Overlapping pair projectors on a graph of eight sites and eight bonds

Each site has d states, and Pᵢⱼ projects two sites on the pair state (i,j) = Σₖ|kk⟩/√d. Enclose the lowest eigenvalue E₀ of
  (a) H = −2P₁₂ − 3P₂₃ − P₂₄ − 2P₃₅ − 2P₄₆ − 3P₄₇ − P₅₈ − 2P₇₈, with d = 3
  (b) H = −3P₁₂ − 3P₂₃ − 2P₂₄ − 3P₃₅ − 3P₄₆ − 2P₄₇ − 4P₅₈ − 3P₇₈, with d = 4
  (c) H = −3P₁₂ − 3P₂₃ − P₂₄ − P₃₅ − 3P₄₆ − 3P₄₇ − 3P₅₈ − P₇₈, with d = 4

Bounds, including intermediate ones, are rounded outwards (lower ones down, upper ones up). Percentages come from the rounded numbers as printed.

(a) Giving each term its own lowest eigenvalue, E₀ ≥ −16. Two projectors that share a site obey PP′P = P/d², so their ranges overlap by 1/d. Divide each bond's coupling into weights w for its two ends. Around one site, Σ wP is then at most the top eigenvalue of the Gram matrix with diagonal w and other entries √(ww′)/d. That matrix is diagonal plus rank one, so a number λ, no less than any w, is at least that eigenvalue if Σ w/(dλ − (d − 1)w) ≤ 1. Split −H into the left sides of
  2P₁₂ + (3/2)P₂₃ + (1/2)P₂₄ ≤ 2.48, as 2/3.44 + 1.5/4.44 + 0.5/6.44 ≤ 0.9969
  (3/2)P₂₃ + (3/2)P₃₅ ≤ 2, as 1.5/3 + 1.5/3 = 1
  (1/2)P₂₄ + 2P₄₆ + (3/2)P₄₇ ≤ 2.48, as 0.5/6.44 + 2/3.44 + 1.5/4.44 ≤ 0.9969
  (1/2)P₃₅ + (1/2)P₅₈ ≤ 2/3, as 0.5/1 + 0.5/1 = 1
  (3/2)P₄₇ + (3/2)P₇₈ ≤ 2, as 1.5/3 + 1.5/3 = 1
  (1/2)P₅₈ + (1/2)P₇₈ ≤ 2/3, as 0.5/1 + 0.5/1 = 1
So E₀ ≥ −772/75 ≥ −10.2934.

For an upper bound, take 2a + b + c with a = (1,2)(3,5)(4,6)(7,8), b = (1,2)(3,5)(4,7)(6,8), c = (1,5)(2,3)(4,6)(7,8). Two such products, drawn together, form loops, and overlap by d^(loops − pairs). Pᵢⱼ multiplies that by 1 if i and j are an odd number of steps apart on a loop, by 1/d if an even number, and by 1/d² if on different loops. So
  ⟨a|H|a⟩ = −(8 + 8/9) = −80/9
  ⟨a|b⟩ = 1/3, ⟨a|H|b⟩ = −(1/3)(11 + 5/9) = −104/27
  ⟨a|c⟩ = 1/3, ⟨a|H|c⟩ = −(1/3)(11 + 5/9) = −104/27
  ⟨b|H|b⟩ = −(7 + 9/9) = −8
  ⟨b|c⟩ = 1/9, ⟨b|H|c⟩ = −(1/9)(14 + 2/9) = −128/81
  ⟨c|H|c⟩ = −(7 + 9/9) = −8
and ⟨H⟩ = [4·(−80/9) + 4·(−104/27) + 4·(−104/27) − 8 + 2·(−128/81) − 8]/[4 + 4·(1/3) + 4·(1/3) + 1 + 2·(1/9) + 1] = −433/45 ≤ −9.6222.

Hence −10.2934 ≤ E₀ ≤ −9.6222, a gap of 8.6% of the trial energy's depth below the spectrum's mean (at −16/9). Numerically (uncertified) E₀ ≈ −9.8289, so the lower bound has 69% of the slack.

(b) Term by term, E₀ ≥ −23. Split −H into the left sides of
  3P₁₂ + 2P₂₃ + P₂₄ ≤ 3.42, as 3/4.68 + 2/7.68 + 1/10.68 ≤ 0.9951
  P₂₃ + P₃₅ ≤ 1.25, as 1/2 + 1/2 = 1
  P₂₄ + 3P₄₆ + 2P₄₇ ≤ 3.42, as 1/10.68 + 3/4.68 + 2/7.68 ≤ 0.9951
  2P₃₅ + (3/2)P₅₈ ≤ 2.25, as 2/3 + 1.5/4.5 = 1
  (5/2)P₅₈ + 3P₇₈ ≤ 3.48, as 2.5/6.42 + 3/4.92 ≤ 0.9992
So E₀ ≥ −13.82.

For an upper bound, take 3a + b with a = (1,2)(3,5)(4,6)(7,8), b = (1,2)(3,7)(4,6)(5,8). So
  ⟨a|H|a⟩ = −(12 + 11/16) = −203/16
  ⟨a|b⟩ = 1/4, ⟨a|H|b⟩ = −(1/4)(16 + 7/16) = −263/64
  ⟨b|H|b⟩ = −(10 + 13/16) = −173/16
and ⟨H⟩ = [9·(−203/16) + 6·(−263/64) − 173/16]/[9 + 6·(1/4) + 1] = −4789/368 ≤ −13.0135.

Hence −13.82 ≤ E₀ ≤ −13.0135, a gap of 7.0% of the trial energy's depth below the spectrum's mean (at −23/16).

(c) Term by term, E₀ ≥ −18. Split −H into the left sides of
  3P₁₂ + 3P₂₃ + (1/2)P₂₄ ≤ 3.81, as 3/6.24 + 3/6.24 + 0.5/13.74 ≤ 0.9980
  (1/2)P₂₄ + 3P₄₆ + 3P₄₇ ≤ 3.81, as 0.5/13.74 + 3/6.24 + 3/6.24 ≤ 0.9980
  P₃₅ + (3/2)P₅₈ ≤ 1.65, as 1/3.6 + 1.5/2.1 ≤ 0.9921
  (3/2)P₅₈ + P₇₈ ≤ 1.65, as 1.5/2.1 + 1/3.6 ≤ 0.9921
So E₀ ≥ −10.92.

For an upper bound, take a + b + c with a = (1,2)(3,6)(4,7)(5,8), b = (1,2)(3,7)(4,6)(5,8), c = (1,6)(2,3)(4,7)(5,8). So
  ⟨a|H|a⟩ = −(9 + 9/16) = −153/16
  ⟨a|b⟩ = 1/4, ⟨a|H|b⟩ = −(1/4)(12 + 6/16) = −99/32
  ⟨a|c⟩ = 1/4, ⟨a|H|c⟩ = −(1/4)(12 + 6/16) = −99/32
  ⟨b|H|b⟩ = −(9 + 9/16) = −153/16
  ⟨b|c⟩ = 1/16, ⟨b|H|c⟩ = −(1/16)(16 + 2/16) = −129/128
  ⟨c|H|c⟩ = −(9 + 9/16) = −153/16
and ⟨H⟩ = [−153/16 + 2·(−99/32) + 2·(−99/32) − 153/16 + 2·(−129/128) − 153/16]/[1 + 2·(1/4) + 2·(1/4) + 1 + 2·(1/16) + 1] = −919/88 ≤ −10.4431.

Hence −10.92 ≤ E₀ ≤ −10.4431, a gap of 5.1% of the trial energy's depth below the spectrum's mean (at −9/8).